Umbrella motion of the dichlorofluoromethyl radical

Let x measure the pyramidal distortion at C in the dichlorofluoromethyl radical (SMILES F[C](Cl)Cl), as mass-weighted distance from planarity along a relaxed path, in units of 1.7 √u Å. In cm⁻¹, on the whole line,

H = −5.83 d²/dx² + V, V = −6740x² + 5966x⁴.

V was fitted to B3LYP/def2-TZVPP energies for |x| ≤ 1.0 (rms error 80 cm⁻¹); the rounded numbers define H. Bound the lowest even and odd levels, E₀ and E₁, and their difference δ. All claims are about this model, not about experiment.

Bounds, including derived ones and any figure marked "at most", are rounded outwards (lower ones down, upper ones up). Ratios and the percentage come from the printed numbers.

V has minima of −1903.6 at x = ±0.752, with harmonic quantum 560.7. A tangent to V as a function of x² is an oscillator that lies under it:

V ≈ −1906.2 + 4.563x² + 5966(x² − 0.56525)².

Dropping the last term gives E₀ ≥ −1902, from −1906.2 + √(5.83·4.563). That falls short of the best upper bound below by 99% of the zero-point energy, 274.9. The tangent at x² = 0.568 gives E₁ ≥ −1881, from −1924.8 + 3√(5.83·37.376).

Bazley and Fox keep part of what was dropped: R² ≥ RPR for any projector P. For that take

V = −7218.86 + 6385.2x² + 5966(x² − 1.1)².

Its oscillator has states |n⟩ at −7218.86 + 192.940(2n + 1), and R = x² − 1.1 has ⟨n|R|n⟩ = 0.01511(2n + 1) − 1.1 and ⟨n + 2|R|n⟩ = 0.01511√((n + 1)(n + 2)). The rest of V is 5966R². With P on the first N states of a given parity, only finitely many levels move. For N = 1, R|0⟩ = −1.085|0⟩ + 0.02137|2⟩, so the even block is

[−4.0, −138.3; −138.3, −6251.4],

with lowest eigenvalue at least −6255; the first unmoved even level is −5482. The smaller of the two bounds E₀, and is still below the tangent bound. Upper ends in the table are Ritz values in the same N + 1 states.

The width, and δ, are taken from the bounds on E₀ and E₁ before rounding.

N | E₀ | width of E₀ | δ | time
1 | [−6255, −256] | 6000 | ≤ 5900 | 8 ms
3 | [−4718, −961] | 3800 | ≤ 3700 | 10 ms
6 | [−2455, −1564] | 890 | ≤ 860 | 10 ms
9 | [−1630.3, −1628.6] | 1.6 | ≤ 1.7 | 20 ms
12 | [−1628.6687, −1628.6638] | 0.0047 | ≤ 0.0047 | 20 ms
15 | [−1628.664307, −1628.664296] | 1.0×10⁻⁵ | [8.2×10⁻⁵, 9.5×10⁻⁵] | 20 ms
18 | [−1628.664298, −1628.664297] | 2.0×10⁻⁸ | [8.5048×10⁻⁵, 8.5088×10⁻⁵] | 30 ms
21 | [−1628.664298, −1628.664297] | 1.2×10⁻¹⁰ | [8.50681×10⁻⁵, 8.50683×10⁻⁵] | 30 ms

The two brackets separate at N = 15. At N = 9 the lower bound on E₀ is off by at most 1.7 and the upper one by at most 0.065. The last row also gives E₂ in [−1102.4942, −1102.4941] and E₃ in [−1102.4798, −1102.4797]. Since E₀ < V(0) = 0, the ground state of the dichlorofluoromethyl radical dips at planarity; the higher eigenvalues of the last row's matrices show that exactly 8 levels lie below the barrier. The splitting is 2.5502 to 2.5503 MHz. The semiclassical estimate 560.7·exp(−14.547)/√(eπ) = 9.23×10⁻⁵, with the barrier integral at the harmonic level, is 1.09 times δ.

With the same V and other masses, and R chosen afresh for each:

change | kinetic coefficient | N | E₀ | δ | lower end/8.50681×10⁻⁵
half the mass | 11.66 | 16 | [−1518.19, −1518.18] | [0.019803, 0.019805] | 233
a quarter of the mass | 23.32 | 12 | [−1366.21, −1366.20] | [0.96096, 0.96098] | 11300

Gaps and ratios use the printed bounds unless stated. Intermediate decimals and uncertified values are each rounded from full precision. The final bounds are the row N = 21, and the worked block is the row N = 1.